An entropy bound for a polygonal well

(a) A particle in the plane has H = −∇² + N² (ħ²/2m = 1), where N = max[−x, −3x − 3y, x − y, 2x + 3y]. Enclose its lowest energy E₀.
(b) As in (a), with N = max[−3x − 3y, 3x − y, 2x + 3y, −x].
(c) As in (a), with N = max[−3x − 3y, 6x − y, 2x + 3y, −x].

Bounds are rounded outwards (lower ones down, upper ones up). Percentage gaps come from the rounded numbers as printed.

(a) Cut the polygon N ≤ 1 into triangles from the origin. The polygon's sides are
  −x = 1 from (−1, 1) to (−1, 2/3): area 1/6, |∇N|² = 1
  −3x − 3y = 1 from (−1, 2/3) to (1/3, −2/3): area 2/9, |∇N|² = 18
  x − y = 1 from (1/3, −2/3) to (4/5, −1/5): area 7/30, |∇N|² = 2
  2x + 3y = 1 from (4/5, −1/5) to (−1, 1): area 3/10, |∇N|² = 13
So its area is A = 1/6 + 2/9 + 7/30 + 3/10 = 83/90, and |∇N|² has the mean μ = (1/6 + 4 + 7/15 + 39/10)/(83/90) = 768/83.

The logarithmic Sobolev inequality and Gibbs's principle give βE₀ ≥ 2 + ln(πβ/Z) for every β > 0, where Z = ∫exp(−βN²) = A/β. The best β makes the right side 2. The logarithmic Sobolev bound is E₀ ≥ 2√(π/A) = 2√(90π/83) = 6√830·√π/83 > 3.69.

The state exp(−aN²/2) has the energy μa + 1/a. The best width of the trial state gives E₀ ≤ 2√μ = 2√(768/83) = 32√249/83 < 6.09.

So 3.69 ≤ E₀ ≤ 6.09, a gap of 39% of the upper bound. A grid gives about 4.74 (uncertified).

(b) The polygon's sides are
  −3x − 3y = 1 from (−1, 2/3) to (1/6, −1/2): area 7/36, |∇N|² = 18
  3x − y = 1 from (1/6, −1/2) to (4/11, 1/11): area 13/132, |∇N|² = 10
  2x + 3y = 1 from (4/11, 1/11) to (−1, 1): area 5/22, |∇N|² = 13
  −x = 1 from (−1, 1) to (−1, 2/3): area 1/6, |∇N|² = 1
So its area is A = 7/36 + 13/132 + 5/22 + 1/6 = 68/99, and |∇N|² has the mean μ = (7/2 + 65/66 + 65/22 + 1/6)/(68/99) = 753/68.

The logarithmic Sobolev bound is E₀ ≥ 2√(π/A) = 2√(99π/68) = 3√187·√π/17 > 4.27.

The best width of the trial state gives E₀ ≤ 2√μ = 2√(753/68) = √12801/17 < 6.66.

So 4.27 ≤ E₀ ≤ 6.66, a gap of 36% of the upper bound. A grid gives about 5.31 (uncertified).

(c) The polygon's sides are
  −3x − 3y = 1 from (−1, 2/3) to (2/21, −3/7): area 23/126, |∇N|² = 18
  6x − y = 1 from (2/21, −3/7) to (1/5, 1/5): area 11/210, |∇N|² = 37
  2x + 3y = 1 from (1/5, 1/5) to (−1, 1): area 1/5, |∇N|² = 13
  −x = 1 from (−1, 1) to (−1, 2/3): area 1/6, |∇N|² = 1
So its area is A = 23/126 + 11/210 + 1/5 + 1/6 = 379/630, and |∇N|² has the mean μ = (23/7 + 407/210 + 13/5 + 1/6)/(379/630) = 5034/379.

The logarithmic Sobolev bound is E₀ ≥ 2√(π/A) = 2√(630π/379) = 6√26530·√π/379 > 4.57.

The best width of the trial state gives E₀ ≤ 2√μ = 2√(5034/379) = 2√1907886/379 < 7.29.

So 4.57 ≤ E₀ ≤ 7.29, a gap of 37% of the upper bound. A grid gives about 5.68 (uncertified).